Concavity in a coupling for Rydberg atoms with blockade on a graph of five sites and eight bonds

The bonds ⟨ij⟩ are 1–2, 1–3, 2–3, 2–4, 2–5, 3–4, 3–5, 4–5. Each atom is 0 or 1 (excited, at energy δ), and bonded atoms are never both excited. Each allowed flip has amplitude −g. Bound the lowest eigenvalue E(δ) over the whole range given, and at its midpoint the ground-state mean O of dH/dδ, which is the number of excited sites.
  (a) g = 3 on sites 4, 5 and 1 elsewhere; −2 ≤ δ ≤ 2
  (b) g = 3 on site 1, 2 on sites 2, 3 and 1 elsewhere; −2 ≤ δ ≤ 2
  (c) g = 1 on sites 2, 3 and 3 elsewhere; −7 ≤ δ ≤ −5
  (d) g = 2 on site 1 and 1 elsewhere; −7 ≤ δ ≤ −5

Bounds are rounded outwards (lower ones down, upper ones up). Percentages come from the rounded numbers as printed.

(a) No off-diagonal element is positive, so by Perron–Frobenius some ground state is nonnegative and has every symmetry. Up to the site permutations (2 3) and (4 5), the amplitudes (with their weights) are ψ₁ on 00000 (1), ψ₂ on 10000 (1), ψ₃ on 01000 (2), ψ₄ on 00010 (2), ψ₅ on 10010 (2). The weight w counts the configurations that share an amplitude. H is symmetric for the squared norm Σ wψ², and ⟨H⟩ = Σ wψ(Hψ)/Σ wψ². On the amplitudes, H acts as
  (Hψ)₁ = −ψ₂ − 2ψ₃ − 6ψ₄
  (Hψ)₂ = −ψ₁ + δψ₂ − 6ψ₅
  (Hψ)₃ = −ψ₁ + δψ₃
  (Hψ)₄ = −3ψ₁ + δψ₄ − ψ₅
  (Hψ)₅ = −3ψ₂ − ψ₄ + 2δψ₅

For any positive ψ, the lowest level is a weighted average of the entry-by-entry ratios Hψ/ψ, as the overlap of ψ with that nonnegative ground state shows. So the least ratio is a lower bound (Barta). Barta's bound at the two ends:
  at δ = −2, ψ = (21, 46, 4, 18, 41) gives Hψ = (−162, −359, −29, −140, −320) and E ≥ −320/41 ≥ −7.81
  at δ = 2, ψ = (59, 23, 10, 32, 13) gives Hψ = (−235, −91, −39, −126, −49) and E ≥ −235/59 ≥ −3.99
A minimum of linear functions is concave, so in between E lies above the chord through these bounds: E ≥ −5.9 + 0.955δ.

The trial state (15, 13, 3, 10, 9) gives
  E ≤ [−1185 − 897 − 90 − 1080 − 882 + (169 + 18 + 200 + 324)δ]/(225 + 169 + 18 + 200 + 162) = (−4134 + 711δ)/774,
so −5.900 ≤ E(0) ≤ −5.34. The midpoint's ground state is a trial state at both ends, so E(midpoint ± s) ≤ E(midpoint) ± sO. Thus (−3.99 + 5.34)/2 ≤ O ≤ (−5.34 + 7.81)/2, or 0.675 ≤ O ≤ 1.235. Numerically (uncertified) E(0) ≈ −5.343 and O ≈ 0.941, so the range is 60% of |O|.

(b) Now
  (Hψ)₁ = −3ψ₂ − 4ψ₃ − 2ψ₄
  (Hψ)₂ = −3ψ₁ + δψ₂ − 2ψ₅
  (Hψ)₃ = −2ψ₁ + δψ₃
  (Hψ)₄ = −ψ₁ + δψ₄ − 3ψ₅
  (Hψ)₅ = −ψ₂ − 3ψ₄ + 2δψ₅

Barta's bound at the two ends:
  at δ = −2, ψ = (37, 42, 15, 37, 50) gives Hψ = (−260, −295, −104, −261, −353) and E ≥ −7.06
  at δ = 2, ψ = (54, 32, 19, 15, 10) gives Hψ = (−202, −118, −70, −54, −37) and E ≥ −101/27 ≥ −3.75
The chord gives E ≥ −5.405 + 0.8275δ.

The trial state (15, 12, 6, 7, 7) gives
  E ≤ [−1110 − 708 − 360 − 504 − 462 + (144 + 72 + 98 + 196)δ]/(225 + 144 + 72 + 98 + 98) = (−3144 + 510δ)/637,
so −5.405 ≤ E(0) ≤ −4.93. The ends then give (−3.75 + 4.93)/2 ≤ O ≤ (−4.93 + 7.06)/2, or 0.590 ≤ O ≤ 1.065. Numerically E(0) ≈ −4.938 and O ≈ 0.787, so the range is 60% of |O|.

(c) Now
  (Hψ)₁ = −3ψ₂ − 2ψ₃ − 6ψ₄
  (Hψ)₂ = −3ψ₁ + δψ₂ − 6ψ₅
  (Hψ)₃ = −ψ₁ + δψ₃
  (Hψ)₄ = −3ψ₁ + δψ₄ − 3ψ₅
  (Hψ)₅ = −3ψ₂ − 3ψ₄ + 2δψ₅

Barta's bound at the two ends:
  at δ = −7, ψ = (11, 29, 2, 16, 43) gives Hψ = (−187, −494, −25, −274, −737) and E ≥ −737/43 ≥ −17.14
  at δ = −5, ψ = (23, 48, 3, 28, 59) gives Hψ = (−318, −663, −38, −386, −818) and E ≥ −818/59 ≥ −13.87
The chord gives E ≥ −5.695 + 1.635δ.

The trial state (2, 5, 0, 3, 7) gives
  E ≤ [−66 − 240 − 162 − 336 + (25 + 18 + 196)δ]/(4 + 25 + 18 + 98) = (−804 + 239δ)/145,
so −15.505 ≤ E(−6) ≤ −15.43. The ends then give (−13.87 + 15.43) ≤ O ≤ (−15.43 + 17.14), or 1.560 ≤ O ≤ 1.710. Numerically E(−6) ≈ −15.445 and O ≈ 1.639, so the range is 9.2% of |O|.

(d) Now
  (Hψ)₁ = −2ψ₂ − 2ψ₃ − 2ψ₄
  (Hψ)₂ = −2ψ₁ + δψ₂ − 2ψ₅
  (Hψ)₃ = −ψ₁ + δψ₃
  (Hψ)₄ = −ψ₁ + δψ₄ − 2ψ₅
  (Hψ)₅ = −ψ₂ − 2ψ₄ + 2δψ₅

Barta's bound at the two ends:
  at δ = −7, ψ = (5, 17, 1, 16, 60) gives Hψ = (−68, −249, −12, −237, −889) and E ≥ −889/60 ≥ −14.82
  at δ = −5, ψ = (5, 13, 1, 12, 34) gives Hψ = (−52, −143, −10, −133, −377) and E ≥ −377/34 ≥ −11.09
The chord gives E ≥ −1.765 + 1.865δ.

The trial state (1, 3, 0, 3, 10) gives
  E ≤ [−12 − 66 − 126 − 180 + (9 + 18 + 400)δ]/(1 + 9 + 18 + 200) = (−384 + 427δ)/228,
so −12.955 ≤ E(−6) ≤ −12.92. The ends then give (−11.09 + 12.92) ≤ O ≤ (−12.92 + 14.82), or 1.830 ≤ O ≤ 1.900. Numerically E(−6) ≈ −12.923 and O ≈ 1.867, so the range is 3.7% of |O|.